Sharing out the kinetic energy in He₄H₃¹⁰⁺ as a piece of the body-centred cubic lattice

Nuclei 1–7, of charges 1, 2, 2, 1, 2, 1, 2, are fixed at (0,1,1), (1,0,0), (1,2,2), (2,1,1), (3,0,0), (3,0,2) and (3,2,2), in units of 1.5/√3. An electron in ℝ³, at distances r₁, …, r₇ from them, has H = −½Δ − 1/r₁ − 2/r₂ − 2/r₃ − 1/r₄ − 2/r₅ − 1/r₆ − 2/r₇ in atomic units. How well do fragments of fewer than 7 nuclei bound its ground energy E from below?

Bounds are rounded outwards (lower ones down, upper ones up). Gaps, and the percentages of them closed, come from the printed bounds.

The point group Cs makes the sites within {2,3} and {5,7} equivalent. The distances are
site | to 1 | to 2 | to 3 | to 4 | to 5 | to 6 | to 7
1 | 0 | 1.5 | 1.5 | 1.73 | 2.87 | 2.87 | 2.87
2 | 1.5 | 0 | 2.45 | 1.5 | 1.73 | 2.45 | 3
4 | 1.73 | 1.5 | 1.5 | 0 | 1.5 | 1.5 | 1.5
5 | 2.87 | 1.73 | 3 | 1.5 | 0 | 1.73 | 2.45
6 | 2.87 | 2.45 | 2.45 | 1.5 | 1.73 | 0 | 1.73

If H is an average of Hamiltonians with charges on fewer sites, E is at least the average of their ground energies, since H's ground state is a trial state for each of these fragments. If each fragment's weight is shared among its images under Cs, it's enough to match the total charges 1 on {1}, 4 on {2,3}, 1 on {4}, 4 on {5,7} and 1 on {6}. Single atoms do best with charge 11 each and the weights 1/11, 4/11, 1/11, 4/11 and 1/11, which gives E ≥ −60.5. For more sites, a search with linear programs picks weights, and charges in steps of 0.5. Beyond pairs it skips some sets of sites, favouring the most spread out. Pairs are certified in spheroidal coordinates, larger fragments by Birman–Schwinger.

With nearest-neighbour pairs:
−½Δ − 2/r₁ − 9/r₂ (sites 1.5 apart) ≥ −41.84, weight 2/9
−½Δ − 2.5/r₁ − 9/r₂ ≥ −42.17, weight 2/9
−½Δ − 1.5/r₄ − 9/r₅ (sites 1.5 apart) ≥ −41.51, weight 1/9
−½Δ − 2/r₄ − 9/r₅ ≥ −41.84, weight 1/3
−½Δ − 1.5/r₄ − 9/r₆ (sites 1.5 apart) ≥ −41.51, weight 1/9
The charges add up: (2/9)(2) + (2/9)(2.5) = 1 on {1}; (2/9)(9) + (2/9)(9) = 4 on {2,3}; (1/9)(1.5) + (1/3)(2) + (1/9)(1.5) = 1 on {4}; (1/9)(9) + (1/3)(9) = 4 on {5,7}; (1/9)(9) = 1 on {6}. So E ≥ −(2/9)(41.84) − (2/9)(42.17) − (1/9)(41.51) − (1/3)(41.84) − (1/9)(41.51) ≥ −41.84.

With all pairs:
−½Δ − 5.5/r₁ − 5.5/r₄ (sites 1.73 apart) ≥ −18.33, weight 1/11
−½Δ − 5.5/r₁ − 5.5/r₆ (sites 2.87 apart) ≥ −17.05, weight 1/11
−½Δ − 5.5/r₂ − 5.5/r₇ (sites 3 apart) ≥ −16.96, weight 8/11
−½Δ − 5.5/r₄ − 5.5/r₆ (sites 1.5 apart) ≥ −18.86, weight 1/11
The charges add up: (1/11)(5.5) + (1/11)(5.5) = 1 on {1}; (8/11)(5.5) = 4 on {2,3}; (1/11)(5.5) + (1/11)(5.5) = 1 on {4}; (8/11)(5.5) = 4 on {5,7}; (1/11)(5.5) + (1/11)(5.5) = 1 on {6}. So E ≥ −(1/11)(18.33) − (1/11)(17.05) − (8/11)(16.96) − (1/11)(18.86) ≥ −17.27.

With triples:
−½Δ − 3.5/r₁ − 3.5/r₅ − 3.5/r₇ (sites 2.87, 2.87, 2.45 apart) ≥ −8.90, weight 2/7
−½Δ − 4/r₂ − 4/r₃ − 4/r₅ (sites 2.45, 1.73, 3 apart) ≥ −12.19, weight 1/12
−½Δ − 3.5/r₂ − 3.5/r₃ − 3.5/r₆ (sites 2.45, 2.45, 2.45 apart) ≥ −9.11, weight 2/7
−½Δ − 4/r₂ − 4/r₄ − 4/r₇ (sites 1.5, 3, 1.5 apart) ≥ −13.41, weight 1/4
−½Δ − 3.5/r₂ − 3.5/r₅ − 3.5/r₇ (sites 1.73, 3, 2.45 apart) ≥ −9.77, weight 2/21
The charges add up: (2/7)(3.5) = 1 on {1}; (1/12)(8) + (2/7)(7) + (1/4)(4) + (2/21)(3.5) = 4 on {2,3}; (1/4)(4) = 1 on {4}; (2/7)(7) + (1/12)(4) + (1/4)(4) + (2/21)(7) = 4 on {5,7}; (2/7)(3.5) = 1 on {6}. So E ≥ −(2/7)(8.90) − (1/12)(12.19) − (2/7)(9.11) − (1/4)(13.41) − (2/21)(9.77) ≥ −10.45.

With quadruples:
−½Δ − 2.5/r₁ − 2.5/r₂ − 2.5/r₆ − 2.5/r₇ (sites 1.5, 2.87, 2.87, 2.45, 3, 1.73 apart) ≥ −7.07, weight 4/25
−½Δ − 3/r₁ − 2.5/r₄ − 3/r₅ − 3/r₇ (sites 1.73, 2.87, 2.87, 1.5, 1.5, 2.45 apart) ≥ −9.13, weight 1/5
−½Δ − 3/r₂ − 3/r₃ − 2.5/r₄ − 3/r₆ (sites 2.45, 1.5, 2.45, 1.5, 2.45, 1.5 apart) ≥ −9.44, weight 1/5
−½Δ − 2.5/r₂ − 2.5/r₃ − 2.5/r₅ − 2.5/r₇ (sites 2.45, 1.73, 3, 3, 1.73, 2.45 apart) ≥ −6.80, weight 6/25
−½Δ − 3/r₂ − 3/r₃ − 3/r₅ − 3/r₇ ≥ −8.77, weight 1/5
The charges add up: (4/25)(2.5) + (1/5)(3) = 1 on {1}; (4/25)(2.5) + (1/5)(6) + (6/25)(5) + (1/5)(6) = 4 on {2,3}; (1/5)(2.5) + (1/5)(2.5) = 1 on {4}; (4/25)(2.5) + (1/5)(6) + (6/25)(5) + (1/5)(6) = 4 on {5,7}; (4/25)(2.5) + (1/5)(3) = 1 on {6}. So E ≥ −(4/25)(7.07) − (1/5)(9.13) − (1/5)(9.44) − (6/25)(6.80) − (1/5)(8.77) ≥ −8.24.

All 7 nuclei together, with 9 Sturmian shells each, give −7.176 ≤ E ≤ −7.105 in 1.7 s. Gaps are measured from −7.105.
fragments | site sets tried | lower | gap/(−E) | previous gap closed | added time
atoms | 5 | −60.5 | 752% | – | –
nearest-neighbour pairs | 4 | −41.84 | 489% | 35% | 0.7 s
all pairs | 13 | −17.27 | 143% | 71% | 0.5 s
triples | 12 | −10.45 | 47% | 67% | 23 s
quadruples | 9 | −8.24 | 16% | 66% | 30 s

By weight, the chosen pairs are 2.74 apart, against 2.07 over all 21 pairs. Searching again without one pair and its equivalents takes −17.27 to −17.56 for {2,7}, −17.33 for {1,4}, −17.31 for {1,6} and −17.31 for {4,6}. The pair bound lets each fragment choose its own state, with these uncertified moments:
state | ⟨−½Δ⟩ | ⟨1/r⟩ at 1 | ⟨1/r⟩ at 2,3 | ⟨1/r⟩ at 4 | ⟨1/r⟩ at 5,7 | ⟨1/r⟩ at 6
{1,4}, charges 5.5, 5.5 | 15.0 | 3.03 | – | 3.03 | – | –
{1,6}, charges 5.5, 5.5 | 15.1 | 2.92 | – | – | – | 2.92
{2,7}, charges 5.5, 5.5 | 15.1 | – | 2.92 | – | 2.92 | –
{4,6}, charges 5.5, 5.5 | 14.8 | – | – | 3.06 | – | 3.06
all 7 | 1.3 | 0.596 | 0.799 | 1.17 | 0.719 | 0.607
On average they pay 15.1 of kinetic energy for 32.4 of attraction, where the real state pays 1.3 for 8.4.

The nuclei repel by at least 25.47, so the −17.27 from all pairs, unlike the atoms' bound, puts this geometry above −2, the energy of He⁺ and 6 distant bare nuclei.